A strict-correlation bound on the ground state of two electrons hopping on 8 sites of a square lattice

A finite lattice model has two spin-polarized electrons, at most one per site. The sites are A (1,0), B (0,1), C (1,1), D (2,1), E (0,2), F (2,2), G (1,3), H (2,3):

    A
  B C D
  E   F
    G H

The softened Coulomb pair energy 500/√(r² + 4) is rounded to w = 224, 204, 177, 167, 144, 139, 134 at squared distances r² = 1, 2, 4, 5, 8, 9, 10. An attraction −w to each of A and F (−320 on the site itself) gives the rounded site energies v = A −487, B −371, C −428, D −428, E −344, F −487, G −343, H −358. With n_i counting the particles on site i, the Hamiltonian is Ĥ = T + Σ v_i n_i + W, where W is the total repulsion and T hops with amplitude −t = −10 along the bonds AC, BC, BE, CD, DF, FH, GH. E₀ is its lowest eigenvalue.

Bounds are rounded outwards (lower ones down, upper ones up). Gaps come from the printed numbers.

The pair energies are
    B   C   D   E   F   G   H
A 204 224 204 167 167 139 134
B     224 177 224 167 167 144
C         224 204 204 177 167
D             167 224 167 177
E                 177 204 167
F                     204 224
G                         224

Upper bounds. Without hopping, the best configuration (list of occupied sites) is AF, with repulsion 167 and site energy −974, so E₀ ≤ −807. A trial vector from diagonalizing 28 states gives E₀ ≤ −810.1085, with ⟨n⟩ = A 0.99, B 8×10⁻⁵, C 0.01, D 0.01, E 3×10⁻⁷, F 0.98, G 7×10⁻⁵, H 0.01. Gaps are relative to the 3.1085 that hopping gains.

Lower bounds. For any potential u, Ĥ = (T + Σ (v_i + u_i) n_i) + (W − Σ u_i n_i). The first part describes free fermions, and is at least the sum of its lowest filled levels, which are rounded down here. The second is classical, and is at least its minimum over the 28 configurations.
1. Take u = 0. The filled levels sum to −489.5255 − 488.6249 = −978.1504. The classical minimum is 134, at AH. So E₀ ≥ −844.1504 (gap 1095%).
2. Take u = −v, which leaves bare hopping. The filled levels sum to −19.8905 − 14.8629 = −34.7534. The classical minimum is 167 − 974 = −807, at AF. So E₀ ≥ −841.7534 (gap 1018%).
3. Take the mean field of the trial occupations, Σ_{j≠i} w_ij ⟨n_j⟩, rounded and shifted: u = (0, 202, 257, 257, 175, 3, 174, 187). The filled levels sum to −487.3169 − 484.6383 = −971.9552. The classical minimum is 224 − 514 = −290, at CD. So E₀ ≥ −1261.9552 (gap 14536%).
4. Maximize over u, which is Kohn–Sham theory with the strictly correlated functional, and round: u = (32, 15, 62, 60, 5, 33, 5, 0). The filled levels sum to −456.2840 − 456.0279 = −912.3119. The classical minimum is 167 − 65 = 102, at AF (tied with AG, AH, BD, CD, DE and DG). So E₀ ≥ −810.3119 (gap 6.5%).

Before u is rounded, mixtures of the free ground states and of the classical minima share one density, A 0.99, B 0.0001, C 0.01, D 0.01, E ≈0, F 0.98, G 0.0001, H 0.01 (uncertified). The determinant of the filled levels is itself a trial state, with energy at most −810.0. The gap of 0.2034 has two sources: the trial vector lies 0.0200 above step 4's sum of levels and 0.1834 above its classical minimum. Four of the vector's likeliest configurations are
configuration | repulsion W | Σu | W − Σu above its minimum | probability
AF | 167 | 65 | 0 | 0.968
CF | 204 | 95 | 7 | 0.011
AD | 204 | 92 | 10 | 0.010
AH | 134 | 32 | 0 | 0.010

Changing the hopping, with u optimized anew and each gap relative to that hopping's gain:
t | E₀ ≥, with u = 0 | E₀ ≥, best u | E₀ ≤ | gap
5 | −841.1 | −807.831 | −807.780 | 6.5%
10 | −844.2 | −810.3119 | −810.1085 | 6.5%
15 | −849.3 | −814.403 | −813.948 | 6.5%
50 | −922.7 | −879.37 | −875.95 | 5.0%
100 | −1070.0 | −1026.39 | −1020.59 | 2.7%
300 | −1740.7 | −1703.10 | −1695.22 | 0.89%